Onsager's lower bound for Gd³⁸⁺

Gd³⁸⁺ (iron-like gadolinium) has 26 electrons and a fixed nucleus, with H = Σᵢ(−½∇ᵢ² − 64/rᵢ) + W (continuum, nonrelativistic, atomic units), where W sums 1/rᵢⱼ over 325 pairs. Bound its lowest energy E by replacing W with a one-electron potential.

Bounds are rounded outwards (lower ones down, upper ones up). Gaps and percentages come from the printed numbers.

The Hartree–Fock determinant [Ar] 3d⁸ ³F gives E ≤ −9868. Its repulsion, 1793, is a spherical Hartree energy of 1970 less X = 177 for exchange and self-interaction. Dropping W leaves hydrogenic shells with 2, 8 and 16 electrons, so E ≥ −64²(2/2 + 8/8 + 16/18) ≥ −11833.

Smear each electron into a unit cloud ∝ exp(−|x − xᵢ|²/s²). By Newton's theorem two clouds repel by at most 1/rᵢⱼ, and the 26 clouds minus any screening charge σ have positive Coulomb energy, a square that we drop. If σ is a sum of Gaussians with charges q and radii a,

W ≥ Σᵢu(rᵢ) − D,  u(r) = Σq erf(r/√(a² + s²))/r − 1/(√(2π)s),  D = ΣΣqq′/√(π(a² + a′²)).

The electrons are now independent, so E is at least the sum of the 26 lowest levels of −½∇² − 64/r + u, less D. One Gaussian, with q = 23.8, a = 0.13 and s = 0.047, makes u = 23.8 erf(r/√0.019109)/r − 1/(0.047√(2π)) and D = 23.8²/(0.13√(2π)) ≤ 1738.29. Sturm counts bound the levels from below, per electron: 1s² −1864.64, 2s² −354.92, 2p⁶ −347.66, 3s² −129.01, 3p⁶ −123.58, 3d⁸ −110.78, so E ≥ −8410.82 − 1738.29 ≥ −10150.

Mean radii run from 0.024 to 0.25, so let each electron take, at each r, the allowed s that makes u largest. Each row refits the parameters (the first four rows start from the later ones), and its gap is measured from −9868.

Gaussians in σ | total charge | allowed widths | E ≥ | gap | gap/X | seconds
1 | 23.8 | 0.047 | −10150 | 282 | 1.59 | 1
3 | 25.9 | 0.043 | −10115 | 247 | 1.40 | 0.8
3 | 25.91 | 0.028, 0.071 | −10058 | 190 | 1.07 | 0.9
3 | 26 | 0.022, 0.04, 0.08 | −10045 | 177 | 1.00 | 1
1 | 23.1 | all | −10099 | 231 | 1.31 | 0.7
2 | 25.5 | all | −10034 | 166 | 0.938 | 0.7
3 | 25.8 | all | −10031 | 163 | 0.921 | 2

Of the first row's gap, more Gaussians alone remove 12%, free widths alone 18%, and both 42%.

With the single width 0.043, (q, a) = (1.4, 0.045), (6, 0.073), (18.5, 0.19) gives D ≤ 1808.30 and, per electron, the lower bounds 1s² −1849.47, 2s² −352.02, 2p⁶ −342.60, 3s² −125.72, 3p⁶ −120.47, 3d⁸ −109.14, so E ≥ −8305.96 − 1808.30 ≥ −10115.

The last row's (q, a) = (1.9, 0.024), (6.8, 0.073), (17.1, 0.2) gives D ≤ 1883.97 (the unrounded sum of self-energies near 60.0, 253, 583 and cross terms near 190, 182, 616). At a few radii, with one term for each Gaussian and the smeared electron's self-energy last, adding the terms as rounded:

r | best s | u(r) | screened charge 64 − ru
0.01 | 0.016 | 71 + 102 + 96 − 25 = 244 | 61.6
0.02 | 0.018 | 62 + 100 + 96 − 22 = 236 | 59.3
0.05 | 0.027 | 36.1 + 86.5 + 93.7 − 14.8 = 201.5 | 53.9
0.1 | 0.043 | 18.9 + 61.5 + 87.3 − 9.3 = 158.4 | 48.2
0.2 | 0.074 | 9.5 + 33.8 + 69.7 − 5.4 = 107.6 | 42.5
0.5 | 0.21 | 3.80 + 13.58 + 33.70 − 1.90 = 49.18 | 39.4

Its lowest levels, beside those of the bare nucleus:

subshell | electrons | −64²/2n² | level ≥ | running sum
1s | 2 | −2048 | −1817.30 | −3634.60
2s | 2 | −512 | −347.11 | −4328.82
2p | 6 | −512 | −335.24 | −6340.26
3s | 2 | −228 | −122.40 | −6585.06
3p | 6 | −228 | −117.11 | −7287.72
3d | 8 | −228 | −107.29 | −8146.04

So E ≥ −8146.04 − 1883.97 ≥ −10031, and the gap of 163 is 1.7% of the upper bound's size and 9.1% of the repulsion. Deleting each Gaussian in turn, without refitting, costs 56, 276 and 601.

Evaluating each step in the determinant splits the gap (uncertified):

source | first row | last row
smearing | 140.2 | 72.2
square: clouds about their spherical mean | 104.3 | 87.5
square: that mean minus σ | 31.1 | 0.4
the rest: orbital relaxation, mesh and rounding | 6.4 | 2.9

The hole energy, u minus the potential of σ, stands in for exchange. Per electron:

orbital | ⟨r⟩ | s there | exchange | hole energy | ratio
1s | 0.024 | 0.019 | −22.2 | −33.7 | 1.5
2s | 0.10 | 0.043 | −8.77 | −15.4 | 1.8
2p | 0.085 | 0.038 | −8.70 | −17.2 | 2.0
3s | 0.25 | 0.090 | −4.08 | −7.52 | 1.8
3p | 0.24 | 0.087 | −3.90 | −7.94 | 2.0
3d | 0.21 | 0.077 | −3.86 | −8.41 | 2.2

Summed over the determinant's electrons, hole energies overshoot exchange by 23, 64 and 68 in shells n = 1, 2 and 3. The gap is 1.6 times the 3d orbital's binding energy, 105.